Bounds on the magnetization curve of the spin-1 Heisenberg antiferromagnet on the bilayer honeycomb lattice, J = (1, 3/4)

Spins 1 sit on the infinite bilayer honeycomb lattice. Its 2D cell has four sites (A1 to A4), and A2(−1,0) is A2 shifted by (−1,0) cells. Each cell's eight bonds form two symmetry classes:
class 1, J₁ = 1: A1–A2, A1–A2(−1,0), A1–A2(0,−1), A3–A4, A3–A4(1,0), A3–A4(0,1) (in a layer, making separate nets)
class 2, J₂ = 3/4: A1–A4, A2–A3 (rungs, making dimers)
H = Σ J Sᵢ·Sⱼ − h Σ Sᶻᵢ counts each bond once, with ħ = 1. Bound the ground-state energy per site e at every h ≥ 0, and the field h* at which all spins become polarized.

Decimal bounds and ranges are rounded outwards (lower ends down, upper ends up). Gaps come from the rounded bounds.

Let c₁, c₂ be the mean of ⟨S·S⟩ over each class, and m that of ⟨Sᶻ⟩. Then e = (3/2)c₁ + (3/8)c₂ − hm. A piece with total spin T has Tᶻ ≤ T, so any rising line under its levels, plotted against T, is an operator inequality in Tᶻ. Averaged over the piece's symmetry copies, it holds for these means in any state. S₁, S₂, … are a piece's spins as listed, and a sum of spins shares its letter with its quantum number.

The bond A1–A2 has levels −2, −1, 1 at T = 0, 1, 2, so c₁ ≥ max[−2, 2m − 2, 4m − 3].
The bond A1–A4 likewise gives c₂ ≥ max[−2, 2m − 2, 4m − 3].
(a) On the four-arm star {A1, A2, A4, A2(−1,0), A2(0,−1)}, K = S₂+S₃+S₄+S₅ and T = S₁+K give S₁·K = (1/2)T(T+1) − (1/2)K(K+1) − 1. Its lowest level for each T is −2, −3, −4, −5, −1, 4 at T = 0, 1, 2, 3, 4, 5, and Tᶻ averages to 5m. So
  3c₁ + c₂ ≥ max[−5, 20m − 17, 25m − 21].
(b) On the square {A1, A3, A2, A4} (opposite corners first), K = S₁+S₂, L = S₃+S₄ and T = K+L give K·L = (1/2)T(T+1) − (1/2)L(L+1) − (1/2)K(K+1). Its lowest level for each T is −6, −5, −3, 0, 4 at T = 0, 1, 2, 3, 4, and Tᶻ averages to 4m. So
  2c₁ + 2c₂ ≥ max[−6, 4m − 6, 8m − 7, 12m − 9, 16m − 12].
(c) On the three-arm star {A1, A2, A2(−1,0), A2(0,−1)}, K = S₂+S₃+S₄ and T = S₁+K give S₁·K = (1/2)T(T+1) − (1/2)K(K+1) − 1. Its lowest level for each T is −2, −3, −4, −1, 3 at T = 0, 1, 2, 3, 4, and Tᶻ averages to 4m. So
  3c₁ ≥ max[−4, 12m − 10, 16m − 13].

Minimizing e under these, with c₁ ≤ 1, c₂ ≤ 1 and |m| ≤ 1, gives a broken line:
h | optimal c₁, c₂ | optimal m | e ≥
0 to 3/2 | −4/3, −1 | 7/24 | −19/8 − (7/24)h
3/2 to 15/4 | −4/3, −5/6 | 1/3 | −37/16 − (1/3)h
15/4 to 27/4 | −1, −1/2 | 1/2 | −27/16 − (1/2)h
27/4 to 15/2 | 0, 0 | 3/4 | −(3/4)h
above 15/2 | 1, 1 | 1 | 15/8 − h
As e is concave in h, and its slope is at least −1, only the corners need proof, each by a positive combination of the inequalities:
  h = 0: e = (3/8)(3c₁ + c₂) + (3/8)c₁ ≥ −15/8 − 1/2 = −19/8
  h = 3/2: e = (3/8)(c₁ + c₂ − 4m) + (9/8)c₁ ≥ −21/16 − 3/2 = −45/16
  h = 15/4: e = (9/8)(c₁ − 2m) + (3/8)(c₁ + c₂ − 4m) ≥ −9/4 − 21/16 = −57/16
  h = 27/4: e = (9/8)(c₁ − 4m) + (3/8)(c₁ + c₂ − 6m) ≥ −27/8 − 27/16 = −81/16
  h = 15/2: e = (3/2)(c₁ − 4m) + (3/8)(c₂ − 4m) ≥ −9/2 − 9/8 = −45/8

Trial states give upper bounds. In the cone state the spins have azimuth 0° at A1, 180° at A2, 0° at A3, 180° at A4 in every cell, and one polar angle θ. So e ≤ −(15/8) sin²θ + (15/8) cos²θ − h cos θ, which is least at cos θ = (2/15)h, up to 1.
State 1 has A1 and A3 down and the rest up: c₁ = −1, c₂ = −1 and m = 0, so e ≤ −15/8.
State 2 has all spins up: c₁ = 1, c₂ = 1 and m = 1, so e ≤ 15/8 − h.

The pieces are added one at a time below. Gaps are relative to 1.875, the size of the trial energy at h = 0. The last column is what the inequalities allow once e is at most the trial energy, before that is rounded.
h | e ≥ from bonds | with (a) | with (b) | with (c) | e ≤ | gap | m over its saturated value
0 | −3.750 | −2.625 | −2.625 | −2.375 | −1.875 (state 1) | 27% | ≤ 0.45
2 | −3.750 | −3.094 | −3.016 | −2.980 | −2.141 (cone) | 45% | ≤ 0.62
4 | −3.875 | −3.875 | −3.688 | −3.688 | −2.941 (cone) | 40% | 0.14 to 0.77
6 | −4.875 | −4.875 | −4.688 | −4.688 | −4.275 (cone) | 22% | 0.32 to 0.90

Above h = 15/2 the lower bound equals the polarized state's energy, so h* ≤ 15/2 = 7.5. The cone is lower than that state up to h = 15/2. So h* = 15/2 exactly.